Bounds on the charge dispersion of a superconducting island with Josephson energy −30 cos φ − 5 cos 2φ + cos 3φ + 2 cos 6φ

A superconducting island has H = 4(n − g)² + V in units of its charging energy e²/2C, with V = −30 cos φ − 5 cos 2φ + cos 3φ + 2 cos 6φ. The phase φ has period 2π, and n = −i d/dφ counts Cooper pairs, with no cut-off. The offset charge is g. Bound the charge dispersion, Δ, which is the ground energy at g = ½ minus that at g = 0.

Bounds, including derived ones, are rounded outwards (lower ones down, upper ones up). The relative width of Δ's interval comes from the printed numbers.

Gauging g away makes ψ periodic at g = 0 and antiperiodic at g = ½. Let E₀ be the lowest periodic level, and E₊ and E₋ the lowest even and odd antiperiodic ones, so that Δ = min(E₊, E₋) − E₀. In z = cos φ, V = 64z⁶ − 96z⁴ + 4z³ + 26z² − 33z + 3. Each of these states has the sign of a known function G, so μₜ = ∫zᵗ Gψ dφ are moments of a positive measure (Handy and Bessis). Write (H − E)Gh = GR, with primes for d/dz. Then ∫GRψ = 0 for h = zᵗ is their recursion, and their Hankel minors are nonnegative.
For E₀, with G = 1 and μ₀ = 1:
  R = (4z² − 4)h″ + 4zh′ + (64z⁶ − 96z⁴ + 4z³ + 26z² − 33z + 3 − E)h
  64μₜ₊₆ − 96μₜ₊₄ + 4μₜ₊₃ + 26μₜ₊₂ − 33μₜ₊₁ + [(4t² + 3) − E]μₜ − 4t(t − 1)μₜ₋₂ = 0
  μ₆ = (−3 + E + 33μ₁ − 26μ₂ − 4μ₃ + 96μ₄)/64
  μ₇ = (−7μ₁ + Eμ₁ + 33μ₂ − 26μ₃ − 4μ₄ + 96μ₅)/64
  μ₈ = (7 + 3E + 99μ₁ − 116μ₂ + 2Eμ₂ + 54μ₃ + 236μ₄ − 8μ₅)/128
  μ₄μ₆ − μ₅² = (−3μ₄ + Eμ₄ + 33μ₁μ₄ − 26μ₂μ₄ − 4μ₃μ₄ + 96μ₄² − 64μ₅²)/64 ≥ 0
For E₊, with G = cos(φ/2) and μ₀ = 1:
  R = (4z² − 4)h″ + (8z − 4)h′ + (64z⁶ − 96z⁴ + 4z³ + 26z² − 33z + 4 − E)h
  64μₜ₊₆ − 96μₜ₊₄ + 4μₜ₊₃ + 26μₜ₊₂ − 33μₜ₊₁ + [4(t² + t + 1) − E]μₜ − 4tμₜ₋₁ − 4t(t − 1)μₜ₋₂ = 0
  μ₆ = (−4 + E + 33μ₁ − 26μ₂ − 4μ₃ + 96μ₄)/64
  μ₇ = (4 − 12μ₁ + Eμ₁ + 33μ₂ − 26μ₃ − 4μ₄ + 96μ₅)/64
  μ₈ = (4 + 3E + 115μ₁ − 134μ₂ + 2Eμ₂ + 54μ₃ + 236μ₄ − 8μ₅)/128
  μ₄μ₆ − μ₅² = (−4μ₄ + Eμ₄ + 33μ₁μ₄ − 26μ₂μ₄ − 4μ₃μ₄ + 96μ₄² − 64μ₅²)/64 ≥ 0
For E₋, with G = sin(φ/2) and μ₀ = 1:
  R = (4z² − 4)h″ + (8z + 4)h′ + (64z⁶ − 96z⁴ + 4z³ + 26z² − 33z + 4 − E)h
  64μₜ₊₆ − 96μₜ₊₄ + 4μₜ₊₃ + 26μₜ₊₂ − 33μₜ₊₁ + [4(t² + t + 1) − E]μₜ + 4tμₜ₋₁ − 4t(t − 1)μₜ₋₂ = 0
  μ₆ = (−4 + E + 33μ₁ − 26μ₂ − 4μ₃ + 96μ₄)/64
  μ₇ = (−4 − 12μ₁ + Eμ₁ + 33μ₂ − 26μ₃ − 4μ₄ + 96μ₅)/64
  μ₈ = (4 + 3E + 83μ₁ − 134μ₂ + 2Eμ₂ + 54μ₃ + 236μ₄ − 8μ₅)/128
  μ₄μ₆ − μ₅² = (−4μ₄ + Eμ₄ + 33μ₁μ₄ − 26μ₂μ₄ − 4μ₃μ₄ + 96μ₄² − 64μ₅²)/64 ≥ 0

An h with R > 0 contradicts this, and so excludes E. For G = 1 and E = −23,
  h = −z⁴ − 100z³ − 100z² − 70z + 14
  h′ = −4z³ − 300z² − 200z − 70
  h″ = −12z² − 600z − 200
  R = −64z¹⁰ − 6400z⁹ − 6304z⁸ + 5116z⁷ + 10070z⁶ + 3753z⁵ − 1014z⁴ − 4664z³ − 1478z² − 162z + 1164
R is positive for −1 < z < 1. Here h changes sign at z ≈ 0.158. Kept only where h < 0, so that hR < 0, the test function is a trial state of energy below E, so E₀ < −23.
For G = cos(φ/2) and E = −28,
  h = z² + 0.5
  h′ = 2z
  h″ = 2
  R = 64z⁸ − 64z⁶ + 4z⁵ − 22z⁴ − 31z³ + 69z² − 24.5z + 8
R is positive for −1 < z < 1, with minimum 0.63 at z ≈ 0.916. As h > 0 too, the local energy E + R/h exceeds E, and E₊ > −28 (Barta).
The table has the best bounds found as more moments are used, each with an exactly checked h. Diagonalization guides the search for E.

moments up to | E₀ | E₊ | E₋ | Δ | seconds
z⁶ | [−32.7, 26.2] | [−31.7, 27.3] | [−31.7, 27.2] | ≤ 59.9 | 0.1
z⁸ | [−27.3, −17.4] | [−27.0, −21.6] | [−15.6, 2.4] | ≤ 5.7 | 0.1
z¹⁰ | [−26.9, −23.5] | [−26.7, −23.7] | [−9.8, −6.4] | ≤ 3.2 | 0.1
z¹² | [−25.68, −24.6] | [−25.53, −24.88] | [−9.4, −7.0] | ≤ 0.8 | 0.1
z¹⁶ | [−25.192, −25.174] | [−25.190, −25.175] | [−8.535, −8.520] | ≤ 0.017 | 0.2
z²⁰ | [−25.18294, −25.18273] | [−25.182845, −25.182787] | [−8.52768, −8.52679] | ≤ 0.000153 | 0.4
z²⁴ | [−25.1828354, −25.1828302] | [−25.1828198, −25.1828170] | [−8.5272046, −8.527194] | [0.0000104, 0.0000184] | 0.7
z²⁸ | [−25.182832824, −25.182832804] | [−25.182818360, −25.182818345] | [−8.527200140, −8.527200121] | [0.000014444, 0.000014479] | 1

The last interval for Δ has a width of 0.0024 times its midpoint. At g = ½ the ground state is even about φ = 0 in this gauge, and the first excitation energy lies in [16.655618205, 16.655618239].

The same method gives Δ as the capacitance is scaled, with V and the unit of energy kept. The factors 2 and 3 were not tried, as diagonalization gives too small a Δ there.

factor | Δ
0.5 | [0.0022231, 0.0022258]
1 | [0.000014444, 0.000014479]